Ground state of 23 particles with the image-screened repulsion 1/r − 1/√(r² + 1) in a 2D harmonic trap

23 identical classical particles move in 2 dimensions, each with the energy U = ρ²/2 at distance ρ from the centre. Each of the 253 pairs adds v = 1/r − 1/√(r² + 1), with r the straight-line distance. Enclose the lowest energy E₀ over all configurations.

Bounds are rounded outwards (lower ones down, upper ones up). Gaps come from the printed bounds.

The tangent in r² at r = 1.92 gives v ≥ 0.13763 − 0.021358r² (rounded outwards). As Σ_pairs r² ≤ 23 Σρ², each particle is left with U − 0.491234ρ² ≥ 0, and E₀ ≥ 34.8. A regular 23-gon at ρ = 1.82 has the distances 0.496, 0.982, 1.45, 1.891, 2.297, 2.66, 2.974, 3.232, 3.43, 3.564, 3.632. Unrounded, they give v = 1.12, 0.305, 0.122, 0.0613, 0.0362, 0.0240, 0.0175, 0.0138, 0.0117, 0.0104, 0.00988, with U = 1.6562, so E₀ ≤ 78.0.

The best of 600 numerical descents (one mirror line), with its particles grouped by ρ, and with distances and energies from the unrounded positions:
particles | ρ | azimuths φ (°) | nearest r | ΣU | Σv within
3 | 0.46 to 0.48 | 90 211 330 | 0.8 to 0.81 | 0.3338 | 1.3489
8 | 1.08 to 1.27 | 17 61 107 150 194 240 284 330 | 0.8 to 0.88 | 5.6757 | 3.9675
12 | 1.96 to 2.13 | 0 30 59 89 122 150 179 212 242 271 301 330 | 0.86 to 0.96 | 24.5804 | 4.2874
Pairs between rows add 5.6451 (1 with 2), 2.0239 (1 with 3), 9.1579 (2 with 3). The total, verified and rounded up, gives E₀ ≤ 57.0206.

Let K(x, x′) = Σ_m K_m(ρ, ρ′) cos m(φ − φ′). If each K_m is a positive semidefinite form in a few functions of ρ, then Σ_ij K, with i = j included, is a sum of squares. Subtracting it and sharing the one-body terms among the pairs gives E₀ ≥ 253 min [v − 2K(x, x′) + W(x) + W(x′)] with W = [U − K(x, x)]/22. With functions adapted to the trial configuration above, a semidefinite program picks K at sampled positions, and the minimum is then bounded rigorously on small cells, and far out by the growth of U. Its dual, the relaxed optimum, is a pair distribution that no configuration need have. The table gives its (uncertified) particle count and mean ρ in zones cut midway between the rows above. Gaps are relative to 23a|v′(a)| = 18.9, with a = 0.871 the median nearest distance.
functions for m = 0, 1, … | relaxed optimum | lower bound | gap | seconds
3 2 1 1 1 | 0.66 at 0.43, 16.93 at 1.16, 5.41 at 2.11 | 45.5 | 61% | 7.8
4 3 2 2 2 1 1 | 5.83 at 0.68, 4.15 at 1.37, 13.02 at 1.84 | 52.64 | 23% | 7.9
6 4 4 3 3 3 2 2 1 1 1 | 1.87 at 0.37, 8.61 at 1.08, 12.52 at 1.97 | 56.226 | 4.2% | 9.0
8 6 6 5 5 4 4 4 3 3 2 2 2 1 1 1 | 3.15 at 0.5, 7.88 at 1.2, 11.97 at 2.02 | 56.869 | 0.80% | 10
10 9 8 8 7 7 6 6 5 5 5 4 4 3 3 2 2 2 2 1 1 1 | 2.89 at 0.47, 8.16 at 1.19, 11.95 at 2.02 | 56.9289 | 0.49% | 30

A harmonic costs nothing on a thin ring where its own sum vanishes. On the trial's largest row, the unrounded angles give Σ_ij cos m(φ − φ′) = 0.01, 0.001, 0.05, 0.1, 0.02, 2×10⁻⁵, 0.05, 0.4, 0.38, 0.003, 1.18, 137.03, 2.19, 0.15 for m = 1 to 14. Of the best kernel's gap of 0.0917 (with shares from unrounded values), 20% is the trial's Σ_ij K, led by m = 8 (4%), m = 4 (4%) and m = 12 (3%). Passing from sampled positions to whole cells loses 49%, and the rest is pairs above the minimum.

The number n of particles with ρ < 1.625 is 11 in the trial and 11.05 in the best kernel's relaxed optimum. Once n is fixed, pairs with two, one or no particles there can have separate minima. For n = 11 a new kernel gives 55 × 0.22490053 + 132 × 0.22506737 + 66 × 0.22487868 ≥ 56.9204. One more kernel is made for n = 0 to 10 together and one for n = 12 to 23 together (98 s in all), and each n takes the best bound from any kernel, the earlier ones included:
n | E, at least
0 to 8 | 57.0709
9 | 57.0208
10 | 56.9700
11 | 56.9289
12 | 56.9625
13 | 57.0010
14 to 23 | 57.0406
Bounds above 57.0206 rule out all but n = 10 to 13 for a ground state. In all, 56.9289 ≤ E₀ ≤ 57.0206, a gap of 0.49% against the tangent's 118%.